Temple and Schur bounds for Ni₄ as a butterfly

All 4 sites are Ni²⁺ (s = 1). H = Σ J Sᵢ·Sⱼ over 5 bonds (model values, cm⁻¹):
J = 10 on 1–2, 1–4, 2–3
J = 8 on 1–3, 2–4
Bound E(S), the lowest energy of total spin S, and find the ground state's spin.

Bounds are rounded outwards (lower ones down, upper ones up), and the squared elements w and the terms of Schur's sum are rounded up. Errors and differences come from the printed numbers.

With S(…) summing spins, H is H₀ = 8 S₁·S(3,4) + 10 S(1,3,4)·S₂ plus V = 2 S₁·S₄ − 2 S₂·S₄. If S(3,4) and S(1,3,4) have spins a and b, H₀ has Kambe's levels ε = −4 a(a+1) − b(b+1) + 5 S(S+1) − 18. Piece by piece,
  2 S₁·S₄ ≥ −2×1×(1 + 1) = −4
  −2 S₂·S₄ ≥ −2×1×1 = −2
So V ≥ −4 − 2 = −6.

By Weyl, a sector's nth level is at least its nth ε − 6; ρ is this bound for n = 2. Its first Kambe state has ⟨H⟩ = η ≥ E, where each bond of V adds J × projection factors × the dot product of the groups it joins. V's squared elements w to other states follow from 6j symbols, and only nonzero ones are listed. Temple gives E ≥ η − Σw/(ρ − η) if η < ρ. The Schur complement gives E ≥ L if L < ρ and Σ w/(ε − 6 − L) ≤ η − L.

S = 0, 3 multiplets: (a, b) = (2, 1) at ε = −44, (1, 1) at −28, (0, 1) at −20.
  η = −44 + 2×(1/2)×(−3) − 2×(3/4)×(−2) = −44, and ρ = −34.
  To (1, 1) at −28: w = (2 + 2)²×5/12 < 6.667
  Temple: E ≥ −44 − 6.667/10 ≥ −44.667.
  Schur: L = −44.628 works, as 6.667/10.628 ≤ 0.6274 ≤ 0.628.

S = 1, 6 multiplets: (a, b) = (2, 2) at ε = −38, (2, 1) at −34, (1, 2) at −22, (1, 1) at −18, …
  η = −38 + 2×(1/2)×(−1) − 2×(5/12)×(−3) = −36.5, and ρ = −40.
  To (2, 1) at −34: w = 2²×3/16 = 0.75
  To (1, 2) at −22: w = (2×2 + 2)²×3/16 = 6.75
  To (1, 1) at −18: w = 2²×5/16 = 1.25
  Temple fails, as η ≥ ρ.
  Schur: L = −40.241 works, as 0.75/0.241 + 6.75/12.241 + 1.25/16.241 ≤ 3.1121 + 0.5515 + 0.077 = 3.7406 ≤ 3.741.

Diagonalization certifies −44.4286 ≤ E(0) ≤ −44.4285. Errors from that upper end, relative to η − E ≈ −44 + 44.4285 = 0.4285, with Schur and Ritz keeping the lowest Kambe states exactly:
  Weyl: ≥ −50 (1300%)
  Temple: ≥ −44.667 (56%)
  1 state: ≥ −44.628 (47%), ≤ −44 (100%)
  2 states: ≥ −44.4364 (1.8%), ≤ −44.406 (5.3%)

For other spins Weyl gives E(2) ≥ −30 from (2, 3), E(3) ≥ 0 from (2, 3), E(4) ≥ 40 from (2, 3). So S = 0 is lowest, by between −40.241 + 44.4285 = 4.1875 and −36.5 + 44.4286 = 7.9286 cm⁻¹.